A Delsarte–Yudin test of the axes through an extended cyclic code of length 13 and dimension 4 over GF(5) as a ground state of 1/r² on ℝP⁵¹

N = 625 undirected axes in ℝ⁵² act as classical particles. Two at an angle θ have the distance r = sin θ. The energy E sums 1/r² over all 195000 pairs, and E₀ is its minimum. The candidate is the axes through the sequences of length 12 over GF(5) that obey the linear recurrence with characteristic polynomial z⁴ + z³ + z² + 2, each followed by its sum, with each symbol replaced by a vertex of a regular simplex in ℝ⁴ centred at 0 and the whole vector normalized.

Bounds are rounded outwards (lower ones down, upper ones up). Unlike other decimals, differences from a bound (also as percentages) use its printed value.

Words that differ in w places have the inner product 1 − (5/52)w. The code is linear, and listing it gives each word's partners as 60 at w = 8, 96 at w = 9, 160 at w = 10, 216 at w = 11, 16 at w = 12, 76 at w = 13. For axes these inner products are squared.

With t = cos²θ, a pair has f(t) = 1/(1 − t). The zonal polynomials of ℝP⁵¹ are P₁ = (52t − 1)/51, P₂ = (1008t² − 108t + 1)/901, P₃ = (12992t³ − 3248t² + 168t − 1)/9911, … Decimals are calculated from unrounded values, and then rounded.
t | partners n | f | P₁ | P₂ | P₃
1/676 | 160 | 676/675 | −4/221 | 0.00093501 | −7.6536×10⁻⁵
9/2704 | 216 | 2704/2695 | −43/2652 | 0.00072331 | −4.8061×10⁻⁵
49/2704 | 96 | 2704/2655 | −1/884 | −0.00069489 | 0.00010646
4/169 | 16 | 169/165 | 1/221 | −0.0011005 | 0.00013410
9/169 | 60 | 169/160 | 23/663 | −0.0021007 | 7.0377×10⁻⁵
1/16 | 76 | 16/15 | 3/68 | −29/14416 | −1/634304
So E/N = ½ Σ n f = 317.7798. The candidate's structure factors S_k = 1 + Σ n P_k are S₁ = 0, S₂ = 0.94259, S₃ = 0.99384, so it's a 1-design. Any configuration's S_k are sums of squares, and for h = Σ c_k P_k,
2E/N = 625c₀ − h(1) + Σ n (f − h) + Σ_(k≥1) c_k S_k.
A bound needs h ≤ f and c₁, c₂, … ≥ 0.

With S₁ = 0 the 624 partners have the mean t = 191/10816, so Jensen's inequality suggests a tangent nearby. At t = 1/50, f = 50/49 and f′ = 2500/2401, so the tangent is h = 31825/31213 + (31875/31213) P₁. The slack f − h = (2500/2401)(t − 1/50)²/(1 − t) is nonnegative on [0, 1). Hence E₀/N ≥ (625c₀ − h(1))/2 = (625 × 31825/31213 − 100/49)/2, and
317.606 ≤ E₀/N ≤ 317.780.

These bounds differ by 0.174, which is 30% of the 0.588 saved over random positions. Of the slack, 16.5% comes from t = 1/676, 18.1% from t = 9/2704, 0.1% from t = 49/2704, 0.1% from t = 4/169, 21.1% from t = 9/169 and 44.1% from t = 1/16.